Building a superpotential for a sum of two powers in four dimensions, one function at a time

In the continuum in four dimensions, H = −∇² + V(r) (ħ = 1, mass ½), with V(r) = √r − 0.2/r. Bound the lowest level E with ℓ = 0 and with ℓ = 2 by factorizing H. Errors are relative to the kinetic energy.

Bounds are rounded outwards (lower ones down, upper ones up). Errors come from the printed numbers, unless stated otherwise.

For ℓ = 0 and any φ(r), let A = d/dr − 3/(2r) + φ. On reduced radial functions H = A†A + L, where L = V + φ′ + 3φ/r − φ², so E ≥ inf L (Barta), as A†A ≥ 0. If the solution of Au = 0 has a finite norm and energy, it gives the upper bound ⟨L⟩. Maximizing inf L is a convex problem. Of 28 candidate terms, each step adds the one that does best and can be rounded and proved in interval arithmetic, with near ties going to the shorter formula. A few of the others, picked by rank, are compared with it, using unrounded and uncertified optima. The tables give each step's bounds, L at a few radii, and the time to round and prove the lower bound. Errors are measured from the middle of the node count's interval.

1. Alone, a constant leaves an error of 33%. Using 1/(10 + r) instead would make it 1.4 times as large, and using e^(−0.1r) instead would make it 1.4 times as large. With φ = 0.7, L = 1.9/r − 0.49 + √r ≥ 1.85, tightest at r ≈ 2.4. Here u = r^(3/2) exp(−0.7r).
2. Adding 1/(5 + r) removes 98% of the error. That gain would be 99% as large with r e^(−0.1r), 94% with r/(100 + r²) and under 1% with 1/r. With φ = 1.68 − 7.842/(5 + r), L = 4.84/r − 2.8224 + √r − 23.526/(r(5 + r)) + 26.34912/(5 + r) − 53.654964/(5 + r)² ≥ 1.9976, tightest at r ≈ 1.0 and 3.3. Here u = r^(3/2) (5 + r)^(7.842) exp(−1.68r).
3. Adding r e^(−0.04r²) removes 71% of the error. That gain would be 90% as large with r/(25 + r²), 40% with r/√(100 + r²) and under 1% with 1/r. With φ = 1.76 − 8.21/(5 + r) − 0.01514r e^(−0.04r²), L = 5.08/r − 3.0976 + √r − 0.06056e^(−0.04r²) + 0.0532928r e^(−0.04r²) + 0.0012112r²e^(−0.04r²) − 24.63/(r(5 + r)) + 28.8992/(5 + r) − 0.0002292196r²e^(−0.08r²) − 0.2485988r e^(−0.04r²)/(5 + r) − 59.1941/(5 + r)² ≥ 1.99986, tightest at r ≈ 3.6.
4. Adding e^(−2r) removes 82% of the error. That gain would be 90% as large with 1/(0.5 + r). With φ = 30/17 − 8.238/(5 + r) − 0.01607r e^(−0.04r²) − 0.036e^(−2r), φ′ = 8.238/(5 + r)² + 0.0006428(2r² − 25)e^(−0.04r²) + 0.072e^(−2r) and L ≥ 2.0006, tightest at r ≈ 0.97, 2.5 and 4.8.
5. Adding r e^(−0.25r²) removes 48% of the error. That gain would be 87% as large with r e^(−2r). With φ = 1.7626 − 8.215/(5 + r) − 0.016292r e^(−0.04r²) − 0.0432e^(−2r) − 0.00104r e^(−0.25r²), φ′ = 8.215/(5 + r)² + 0.00065168(2r² − 25)e^(−0.04r²) + 0.0864e^(−2r) + 0.00052(r² − 2)e^(−0.25r²) and L ≥ 2.000678, tightest at r ≈ 0.71, 1.8 and 4.4.

A validated node count gives 2.000761220 < E < 2.000761221, with a kinetic energy near 0.453.
step | lower | error | upper | error | L(0.6) | L(1.6) | L(2.7) | L(4) | L(6) | time
1 | 1.85 | 33% | 2.036 | 7.8% | 3.451 | 1.962 | 1.857 | 1.985 | 2.276 | 10 ms
2 | 1.9976 | 0.70% | 2.000810 | 0.011% | 2.0113 | 2.0002 | 1.9988 | 1.9994 | 2.0292 | 50 ms
3 | 1.99986 | 0.20% | 2.0007681 | 0.0015% | 2.0322 | 1.99991 | 1.99990 | 1.99987 | 2.00252 | 0.1 s
4 | 2.0006 | 0.036% | 2.00076183 | 0.00013% | 2.00201 | 2.00073 | 2.00062 | 2.00072 | 2.00192 | 0.2 s
5 | 2.000678 | 0.018% | 2.00076189 | 0.00015% | 2.000749 | 2.000682 | 2.000679 | 2.000688 | 2.00232 | 0.4 s

Refitting without one term multiplies the final unrounded error by 610 (a constant), 460 (1/(5 + r)), 33 (r e^(−0.04r²)), 6.1 (e^(−2r)) and 1.8 (r e^(−0.25r²)). At step 4 the dual optimum (uncertified), the lowest-energy distribution that these terms can't rule out, puts probabilities 0.118, 0.690 and 0.192 at r ≈ 0.934, 2.54 and 4.82. Its ⟨r⟩ ≈ 2.79 and ⟨V⟩ ≈ 1.55 compare with the true 2.79 and 1.55.

For ℓ = 2, L = V + φ′ + 7φ/r − φ².

1. Alone, a constant leaves an error of 16%. Using 1/(20 + r) instead would make it 1.3 times as large, and using e^(−0.05r) instead would make it 1.4 times as large. With φ = 0.7, L = 4.7/r − 0.49 + √r ≥ 2.675, tightest at r ≈ 4.5. Here u = r^(7/2) exp(−0.7r).
2. Adding 1/(10 + r) removes 99% of the error. That gain would be 99% as large with r e^(−0.05r). With φ = 2.04 − 19.283/(10 + r), L = 14.08/r − 4.1616 + √r − 134.981/(r(10 + r)) + 78.67464/(10 + r) − 352.551089/(10 + r)² ≥ 2.7685, tightest at r ≈ 3.1 and 5.9. Here u = r^(7/2) (10 + r)^(19.283) exp(−2.04r).
3. Adding r/(4 + r²) removes 41% of the error. That gain would be 99.8% as large with r e^(−0.5r). With φ = 2.082 − 20.39/(10 + r) + 0.185r/(4 + r²), L = 14.374/r − 4.334724 + √r − 142.73/(r(10 + r)) + 84.90396/(10 + r) + 1.48/(4 + r²) − 0.77034r/(4 + r²) − 395.3621/(10 + r)² + 7.5443r/((10 + r)(4 + r²)) − 0.404225r²/(4 + r²)² ≥ 2.76882, tightest at r ≈ 3.4 and 6.3.

A validated node count gives 2.76927856 < E < 2.76927857, with a kinetic energy near 0.580.
step | lower | error | upper | error | L(2) | L(3.6) | L(5) | L(6.6) | L(9) | time
1 | 2.675 | 16% | 2.804 | 6.0% | 3.274 | 2.713 | 2.686 | 2.791 | 3.032 | 10 ms
2 | 2.7685 | 0.13% | 2.7692847 | 0.0011% | 2.77635 | 2.76872 | 2.76880 | 2.76879 | 2.77766 | 60 ms
3 | 2.76882 | 0.079% | 2.7692809 | 0.00040% | 2.77349 | 2.76885 | 2.76909 | 2.76888 | 2.77451 | 0.1 s

At step 3 the dual optimum (uncertified), the lowest-energy distribution that these terms can't rule out, puts probabilities 0.0006, 0.4096 and 0.5898 at r ≈ 0.554, 3.45 and 6.23. Its ⟨r⟩ ≈ 5.09 and ⟨V⟩ ≈ 2.19 compare with the true 5.09 and 2.19.

These factorizations alone put the excitation energy between 0.76805 and 0.76861.